Bound states of a tree with three attractive vertices and four leads

The wires are BD of length 1; AB, AC, DE, DF, FG, GH of length 2. Half-infinite leads start at A, B, D and G. A continuous ψ has the energy ∫ψ′² + Σαψ(vertex)², with α = −1 at F; α = −1/2 at D and E; α = 0 at A, B, C and G; α = 3 at H. Count the levels λ = −κ² below the continuum, and bound them.

Bounds on λ and κ are rounded outwards (lower ones down, upper ones up), and for the supersolution κ coth κℓ is rounded down and κ/sinh κℓ up. Percentages and factors come from the printed bounds, and are rounded up.

For given vertex values, named after the vertices, the least energy is approached with ψ linear on the wires and nearly constant on the leads:

A² + 3B²/2 + C²/2 + 3D²/2 + G² + 7H²/2 − AB − AC − 2BD − DE − DF − FG − GH
= (1/2)(C − A)² + (1/2)(A − B)² + (B − D)² + (7/2)(H − G/7)² + (13/14)(G − 7F/13)² − (7/26)(F + 13D/7)² + (10/7)(D − 7E/20)² − (7/40)E².

With two negative squares, there are exactly two negative levels.

Cutting every wire at its midpoint lowers all levels, and forcing ψ = 0 at a vertex's neighbours raises the lowest. Either way, each attractive vertex is left at the centre of a star, whose κ solves one equation.

vertex | cut star | pinned star
D | κ[1 + tanh(κ/2) + 2 tanh(κ)] = 1/2, κ ≤ 0.292 | unbound: Σ1/ℓ = 2 ≥ 1/2
E | κ[tanh(κ)] = 1/2, κ ≤ 0.772 | unbound: Σ1/ℓ = 1/2 ≥ 1/2
F | κ[2 tanh(κ)] = 1, κ ≤ 0.772 | unbound: Σ1/ℓ = 1 ≥ 1

So λ₁ ≥ −0.596. No pinned star binds, though the network does.

For given vertex values, the least energy plus κ²∫ψ² is a quadratic form. Its matrix Q has the diagonal α + κ×(leads) + Σκ coth κℓ and the off-diagonals −κ/sinh κℓ. At κ = 0.51, (κ coth κℓ, κ/sinh κℓ) is (1.085, 0.958) for ℓ = 1; (0.662, 0.423) for ℓ = 2. Rounded down and applied to (3, 9, 2, 19, 50, 37, 9, 2), Q gives

A: 1.834×3 − 0.423×(9 + 2) = 0.849
B: 2.257×9 − 0.423×3 − 0.958×19 = 0.842
C: 0.662×2 − 0.423×3 = 0.055
D: 2.419×19 − 0.958×9 − 0.423×(50 + 37) = 0.538
E: 0.162×50 − 0.423×19 = 0.063
F: 0.324×37 − 0.423×(19 + 9) = 0.144
G: 1.834×9 − 0.423×(37 + 2) = 0.009
H: 3.662×2 − 0.423×9 = 3.517

Such a positive vector with no negative row (a supersolution) makes Q positive semidefinite, so λ₁ ≥ −0.2601. In general Q has one negative pivot for each level below −κ². Take the pivots from A to H.

At κ = 0.504 they are 1.82, 2.15, 0.555, 1.97, 0.068, 0.103, 0.078, 1.34, and at 0.503 the negative one is H's −19, so −0.2541 ≤ λ₁ ≤ −0.2530.
At κ = 0.278 they are 1.38, 1.69, 0.371, 1.30, −0.123, 0.172, 0.068, 0.247, and at 0.277 the negative ones are E's −0.12 and H's −0.62, so −0.07729 ≤ λ₂ ≤ −0.07672.

Against those upper bounds, κ² of the deepest cut stars overstates the binding energies by at most a factor of 2.4 and a factor of 7.8, and the supersolution, with κ set just above the numerical ground state's, overstates the first by at most 2.9%.

With R the inverse of the zero-energy form's matrix, changing one α by −1/Rᵥᵥ makes that form singular, and a level passes through zero.

vertex | α | Rᵥᵥ | the count becomes
A | 0 | 3 | 3 for α < −1/3
B | 0 | 1 | 3 for α < −1
C | 0 | 5 | 3 for α < −1/5
D | −1/2 | 0 | 2 for every α
E | −1/2 | −40/7 | 1 for α ≥ −13/40 ≈ −0.325
F | −1 | −26/7 | 1 for α ≥ −19/26 ≈ −0.731
G | 0 | 0 | 2 for every α
H | 3 | 2/7 | 3 for α < −1/2